Width of the second band of the optical superlattice 0.6 cos 6x + cos 8x

An atom on the infinite line has H = −d²/dx² + V with V = 0.6 cos 6x + cos 8x, of period π, in recoil units. Bound the width of band 2, counting the lowest as 1.

Bounds are rounded outwards (lower ones down, upper ones up). Percentages, and bounds on the width for this V, come from the printed numbers.

V is even, so by Floquet theory gap n lies between the levels aₙ and bₙ that grow out of cos nx and sin nx. Band 2 runs from max(a₁, b₁) to min(a₂, b₂), and bounding all four as below shows that these are b₁ and b₂. Subdividing the period proves V ≥ v = −1.47, against −1.6 from the amplitudes alone.

b₁ is the lowest level among sin x, sin 3x, sin 5x, …, where
V sin x = −0.3 sin 5x − 0.2 sin 7x + 0.5 sin 9x
V sin 3x = −0.3 sin 3x − 0.5 sin 5x + 0.3 sin 9x + 0.5 sin 11x
V sin 5x = −0.3 sin x − 0.5 sin 3x + 0.3 sin 11x + 0.5 sin 13x
Twice the mean of f(H − E)g, for f and g up to sin 5x, is the matrix

  [1 − E, 0, −0.3]
  [0, 8.7 − E, −0.5]
  [−0.3, −0.5, 25 − E]

At E = 0.997 its pivots in Gaussian elimination (exact in sign) are 0.00300, 7.70 and −6.03. As one is negative, min–max gives b₁ < 0.997. On the omitted waves H − E ≥ q² + v − E, where q ≥ 7 is the wave number. So the Schur complement is at least the matrix minus Σ uuᵀ/(q² + v − E), with u each wave's column of couplings. For the lower bound take E = 0.992:

omitted | u | denominator
sin 7x | (−0.2, 0, 0) | 49 − 1.47 − 0.992 = 46.538
sin 9x | (0.5, 0.3, 0) | 81 − 1.47 − 0.992 = 78.538
sin 11x | (0, 0.5, 0.3) | 121 − 1.47 − 0.992 = 118.538
sin 13x | (0, 0, 0.5) | 169 − 1.47 − 0.992 = 166.538

The entries that change are
(1, 1): 0.008 − 0.04/46.538 − 0.25/78.538 ≈ 0.003957
(1, 2): 0 − 0.15/78.538 ≈ −0.001910
(2, 2): 7.708 − 0.09/78.538 − 0.25/118.538 ≈ 7.704745
(2, 3): −0.5 − 0.15/118.538 ≈ −0.501265
(3, 3): 24.008 − 0.09/118.538 − 0.25/166.538 ≈ 24.005740

The pivots become 0.00396, 7.70 and 1.21. As none is negative, b₁ ≥ 0.992.

b₂ is the lowest level among sin 2x, sin 4x, sin 6x, …, where
V sin 2x = −0.3 sin 4x − 0.5 sin 6x + 0.3 sin 8x + 0.5 sin 10x
V sin 4x = −0.3 sin 2x − 0.5 sin 4x + 0.3 sin 10x + 0.5 sin 12x
V sin 6x = −0.5 sin 2x + 0.3 sin 12x + 0.5 sin 14x
Up to sin 6x the matrix is

  [4 − E, −0.3, −0.5]
  [−0.3, 15.5 − E, 0]
  [−0.5, 0, 36 − E]

At E = 3.985 its pivots are 0.0150, 5.52 and −2.78. As one is negative, b₂ < 3.985. For the lower bound take E = 3.98:

omitted | u | denominator
sin 8x | (0.3, 0, 0) | 64 − 1.47 − 3.98 = 58.55
sin 10x | (0.5, 0.3, 0) | 100 − 1.47 − 3.98 = 94.55
sin 12x | (0, 0.5, 0.3) | 144 − 1.47 − 3.98 = 138.55
sin 14x | (0, 0, 0.5) | 196 − 1.47 − 3.98 = 190.55

The entries that change are
(1, 1): 0.02 − 0.09/58.55 − 0.25/94.55 ≈ 0.0158187
(1, 2): −0.3 − 0.15/94.55 ≈ −0.3015865
(2, 2): 11.52 − 0.09/94.55 − 0.25/138.55 ≈ 11.5172437
(2, 3): 0 − 0.15/138.55 ≈ −0.0010826
(3, 3): 32.02 − 0.09/138.55 − 0.25/190.55 ≈ 32.0180384

The pivots become 0.0158, 5.77 and 0.455. As none is negative, b₂ ≥ 3.98.

So 2.983 ≤ b₂ − b₁ ≤ 2.993. With other numbers of waves in each sector:

waves | b₁ | b₂ | uncertainty/width | time
1 | [0.9919, 1.0001] | [3.979, 4.001] | 1.0% | 2 ms
2 | [0.9919, 1.0001] | [3.979, 3.993] | 0.74% | 3 ms
3 | [0.9921, 0.9963] | [3.9801, 3.9844] | 0.28% | 3 ms
4 | [0.9922, 0.9955] | [3.9801, 3.9829] | 0.20% | 3 ms
5 | [0.99228420, 0.99228474] | [3.9801917, 3.9801944] | 0.00011% | 3 ms

The width therefore lies in [2.98790696, 2.98791020], about 99.6% of the free value 4 − 1. Against b₂ ≈ 3.9801918 (from a more precise calculation), the upper bound from three waves, 3.9843759, is 0.0041841 too high and the lower one, 3.9801124, is 0.0000794 too low. Using the smallest denominator throughout would leave it 0.0017589 too low. Aronszajn's projection of V − v on the same waves leaves it 0.0000579 too low.

A band's Wannier function is centred on x = 0 if its two edges have the same parity, and on π/2 otherwise (Kohn, Zak). Certified with up to 24 waves, and rounded outwards:

band | bottom | top | centre
1 | a₀ ≥ −0.01284 | a₁ ≤ 0.97980 | 0
2 | b₁ ≥ 0.99228 | b₂ ≤ 3.98020 | 0
3 | a₂ ≥ 3.98099 | b₃ ≤ 8.68115 | π/2
4 | a₃ ≥ 9.28070 | b₄ ≤ 15.50490 | π/2

Changing one amplitude:

amplitude of cos 8x | width of band 2
−1 | [2.98, 2.99]
0 | [2.99, 3.00]
0.5 | [2.99, 3.00]
1 | [2.98, 2.99]
2 | [2.97, 2.98]
3 | [2.95, 2.96]